Barta bounds for the 5fφ level of NC¹²⁺ at R = 3

An electron in ℝ³ has H = −½Δ − 7/r_A − 6/r_B in atomic units, with A and B fixed 3 apart. With ξ = (r_A+r_B)/3 and η = (r_B−r_A)/3, 5fφ is ρ³e^(3iφ)f(ξ)g(η), in cylindrical ρ and φ, where f has one node and g has no node. We enclose its energy E without any integral.

Bounds are rounded outwards (lower ones down, upper ones up). Gaps come from the printed bounds.

For E = −(2/9)p², 2r_Ar_B(H−E) acts on fg as the sum of
X = −(ξ²−1)∂² − 8ξ∂ + p²(ξ²−1) − 39ξ and Y = −(1−η²)∂² + 8η∂ + p²(1−η²) − 3η.
X's second eigenvalue α and Y's lowest β grow with p and cancel at 5fφ, so α + β ≥ 0 at some p proves E ≥ −(2/9)p². Barta's inequality, applied between the nodes, keeps them within the ranges of Xf/f and Yg/g for trial functions with the right numbers of nodes. These ratios have poles unless Xf and Yg vanish at the nodes.

From below, take p = 3.27, t = (ξ−1)/(ξ+1) in [0,1), and f = (ξ+1)^(1.97) e^(−3.27ξ)h(t). Then Xf/f has the term (6.54×5.97 − 39)ξ ≥ 0.0438, and the rest is −20.7638 − 9.7909t − [t(1−t)²h″ + (4 − 11.14t − 5.94t²)h′]/h. Put h = (t−0.313)exp(∫v dt) with v = ℓ + (t−0.313)(−0.05), where ℓ ≈ 0.2327 has the least degree that makes Xf vanish at 0.313. That makes the rest
−8.9777 − 0.0106t + 0.3011t² − 0.2609t³ + 0.0298t⁴ − 0.0025t⁵,
whose turning and end values are −8.9777 at t = 0, −8.9778 at 0.02, −8.9150 at 0.86 and −8.9208 at 1. Adding the ξ term's 0.0438, α ≥ −8.934.
Put g = exp(∫v dη) with v = 0.5 + 1.28η. Then Yg/g = 10.6929 − 3η − 10.6929η² − (1−η²)(1.53 + 1.28η + 1.6384η²) + 8η(0.5 + 1.28η)
= 9.1629 − 0.28η − 0.5613η² + 1.28η³ + 1.6384η⁴,
whose turning and end values are 9.2400 at η = −1, 9.0353 at −0.74, 9.1894 at −0.18, 9.0748 at 0.33 and 11.2400 at 1. So β ≥ 9.035, α + β ≥ 0.101, and E ≥ −(2/9)(3.27)² ≥ −2.377. Here and below, coefficients are shown rounded, but each step and value uses the exact ones.

From above, take p = 3.24, and f = (ξ+1)^(2.01) e^(−3.24ξ)h(t). Then Xf/f has the term (6.48×6.01 − 39)ξ ≤ −0.0552, and the rest is −21.0648 − 10.0701t − [t(1−t)²h″ + (4 − 10.94t − 6.02t²)h′]/h. Put h = (t−0.317)exp(∫v dt) with v = ℓ + (t−0.317)(−0.06), where ℓ ≈ 0.2466 has the least degree that makes Xf vanish at 0.317. That makes the rest
−9.5089 + 0.0349t + 0.2623t² − 0.3191t³ + 0.0391t⁴ − 0.0036t⁵,
whose turning and end values are −9.5089 at t = 0, −9.4564 at 0.67 and −9.4954 at 1. Adding the ξ term's −0.0552, α ≤ −9.511.
Put g = exp(∫v dη) with v = 0.5 + 1.02η. Then Yg/g = 10.4976 − 3η − 10.4976η² − (1−η²)(1.27 + 1.02η + 1.0404η²) + 8η(0.5 + 1.02η)
= 9.2276 − 0.02η − 2.108η² + 1.02η³ + 1.0404η⁴,
whose turning and end values are 7.1600 at η = −1, 9.2276 at −0.005, 8.7802 at 0.71 and 9.1600 at 1. So β ≤ 9.228, α + β ≤ −0.283, and E ≤ −(2/9)(3.24)² ≤ −2.332.

At p = 3.27, α's floor −8.934 becomes −15.73 with the node 0.313 at 0.303, −11.35 with the node 0.313 at 0.323 and −8.941 without the coefficient −0.05. At p = 3.27, β's floor 9.035 becomes 7.12 without the coefficient 0.5 and −1.00 without the coefficient 1.28. Without (ξ+1)^(1.97), Xf/f would fall like −12.84ξ and give no bound.

Tuning p, the nodes and the polynomials in the two exponents, of the listed degrees in t and η, gives these bounds on E. It starts from a fit to the finite-difference results below. The slack is how far the floors lie under α and β at the true p.
degrees | lower | upper | gap/(−E) | slack under α, β | time
1, 0 | −3.23 | −2.27 | 41% | 0.02, 12 | 60 ms
1, 1 | −2.99 | −2.29 | 30% | 0.02, 9 | 80 ms
2, 2 | −2.367 | −2.350 | 0.72% | 0.003, 0.1 | 0.1 s
2, 3 | −2.3628 | −2.3563 | 0.28% | 0.003, 0.03 | 90 ms
3, 4 | −2.36176 | −2.36079 | 0.041% | 2×10⁻⁵, 0.01 | 0.1 s
4, 6 | −2.361229 | −2.361169 | 0.0025% | 2×10⁻⁶, 0.0006 | 0.1 s
5, 8 | −2.3612021 | −2.3611984 | 0.00016% | <10⁻⁶, 4×10⁻⁵ | 0.2 s

Finite differences, uncertified, give E ≈ −2.36120 and α = −β ≈ −9.119, with f vanishing at t ≈ 0.314. At degree 2, the best Yg/g touches its floor at −0.71 (weight 0.15) and 0.32 (weight 0.85), the weights being the Lagrange multipliers of the search for the highest floor. As a distribution these have ⟨η⟩ = 0.17 and ⟨η²⟩ = 0.16, against the true 0.13 and 0.15.